Barta's bound for the XXZ model on a 17-site fragment of the honeycomb lattice

For 17 spins 1/2, H = Σ (SᵢˣSⱼˣ + SᵢʸSⱼʸ + 2 SᵢᶻSⱼᶻ) over 19 bonds: 1–2, 1–4, 2–5, 3–4, 3–6, 4–7, 5–8, 6–9, 7–8, 7–10, 8–11, 9–10, 10–13, 11–12, 11–14, 13–14, 13–15, 14–16, 16–17. Bound the lowest energy E with total Sᶻ = 1/2, and the step from E to the lowest energy with Sᶻ = 3/2.

Bounds are rounded outwards (lower ones down, upper ones up) unless marked “about”, and the stars' minima are rounded down. Errors and the step's range come from the printed bounds.

Rotating the sublattice {1,3,5,7,9,11,13,16} by π about z (Marshall) makes every exchange element −1/2, so E ≥ min Hψ/ψ for any ψ > 0 on the 24,310 configurations with 8 spins down. If a counts antiparallel bonds, ψ = 1 has Hψ/ψ = 9.5 − 1.5a. As a is at most 19 and averages 19×2×8×9/(17×16) = 171/17, −19 ≤ E ≤ −5.588.

Take ψ = tᵃ with t = 1.57. Exchanging an antiparallel bond's spins adds −½t^(the change in a) to the diagonal energy. The worst configuration at each a:
a | configurations | down spins of the worst | Hψ/ψ
19 | 1 | {1,3,5,7,9,11,13,16} | −9.5 − ½(t⁻¹ + 6t⁻² + 5t⁻³ + 7t⁻⁴) ≥ −12.258
18 | 4 | {1,3,5,7,9,11,13,17} | −8.5 − ½(t + 8t⁻² + 4t⁻³ + 5t⁻⁴) ≥ −11.837
17 | 14 | {1,3,5,7,9,12,13,16} | −7.5 − ½(t² + 3t⁻¹ + 7t⁻² + 3t⁻³ + 3t⁻⁴) ≥ −11.743
16 | 92 | {1,3,7,8,9,11,13,16} | −6.5 − ½(t³ + 2 + t⁻¹ + 6t⁻² + 4t⁻³ + 2t⁻⁴) ≥ −11.652
15 | 291 | {1,3,5,8,9,11,13,16} | −5.5 − ½(t⁴ + 2 + 4t⁻¹ + 6t⁻² + t⁻³ + t⁻⁴) ≥ −12.241
14 | 805 | {1,3,5,8,9,11,13,17} | −4.5 − ½(t⁴ + t + 3 + 3t⁻¹ + 6t⁻²) ≥ −11.996
13 | 1850 | {2,4,6,7,10,12,13,16} | −3.5 − ½(t⁴ + t² + t + 3 + 4t⁻¹ + 3t⁻²) ≥ −11.938
12 | 2979 | {2,4,6,7,10,12,13,17} | −2.5 − ½(t⁴ + 2t² + 2t + 2 + 2t⁻¹ + 3t⁻²) ≥ −11.819
11 | 4124 | {2,4,6,7,8,11,14,16} | −1.5 − ½(2t⁴ + t² + 2t + 1 + 2t⁻¹ + 3t⁻²) ≥ −12.124
10 | 4477 | {2,3,4,7,10,12,13,17} | −0.5 − ½(t⁴ + t³ + 3t² + 2t + 2 + t⁻²) ≥ −11.944
9 | 3915 | {1,4,6,7,8,11,14,16} | 0.5 − ½(2t⁴ + t³ + 2t² + 2t + 1 + t⁻²) ≥ −12.249
8 | 2983 | {1,2,4,7,9,10,12,16} | 1.5 − ½(2t⁴ + t³ + 3t² + t + t⁻¹) ≥ −11.312
7 | 1765 | {1,2,9…14} | 2.5 − ½(2t⁴ + 2t³ + 3t²) ≥ −11.143
6 | 727 | {1,3,4,11…15} | 3.5 − ½(3t⁴ + t³ + 2t²) ≥ −10.014
5 | 222 | {2,5,7…12} | 4.5 − ½(3t⁴ + 2t²) ≥ −7.079
4 | 53 | {1,2,4,5,7,8,16,17} | 5.5 − ½(2t⁴ + 2t³) ≥ −4.446
3 | 8 | {1,2,4,5,7,8,11,12} | 6.5 − ½(2t⁴ + t³) ≥ −1.511
So E ≥ −12.258. Raising t worsens the row a = 9, and lowering it a = 19. Numerically, those values of a hold 0.019% and 48% of the true state's weight.

For comparison, a star of d bonds with Sᶻ = m has its lowest level at −Δ/4 − ½√((d+1)²/4 + (Δ² − 1)m²) if |m| ≤ (d − 1)/2, where Δ = 2 is the zz coupling. Its polarized states, at Δd/4, lie higher. H is the sum of the stars of 2 and 3 bonds around {1,3,5,7,9,11,13,16}, with the minima −0.5 − ½√(1.5² + 3×0.5²) and −0.5 − ½√(2² + 3×1²), so E ≥ −5×1.367 − 3×1.823 = −12.304.

The eigenvector certifies −11.23332 ≤ E ≤ −11.23331. Barta's and Rayleigh's bounds, each optimized, with parameters counted after symmetry and errors relative to that upper end:
  tᵃ (1 parameter): −12.257 (9.1%) and −10.339 (8.0%)
  a factor per bond and site (21 parameters, 0.4 s): −11.722 (4.4%) and −10.930 (2.7%)
  + pairs at distance 2 (37 parameters, 1 s): −11.597 (3.2%) and −11.145 (0.79%)
  + all pairs (75 parameters, 8 s): −11.441 (1.8%) and −11.187 (0.41%)
Rayleigh's best t is about 2.259, and at its unrounded value Barta's bound is about −46.4.

With 7 spins down, such functions give [−10.414, −9.978]. So by them alone the step lies between −10.414 + 11.187 = 0.773 and −9.978 + 11.441 = 1.463. That sector's eigenvector certifies [−10.02404, −10.02403], and the two eigenvectors narrow the difference to [1.20927, 1.20929].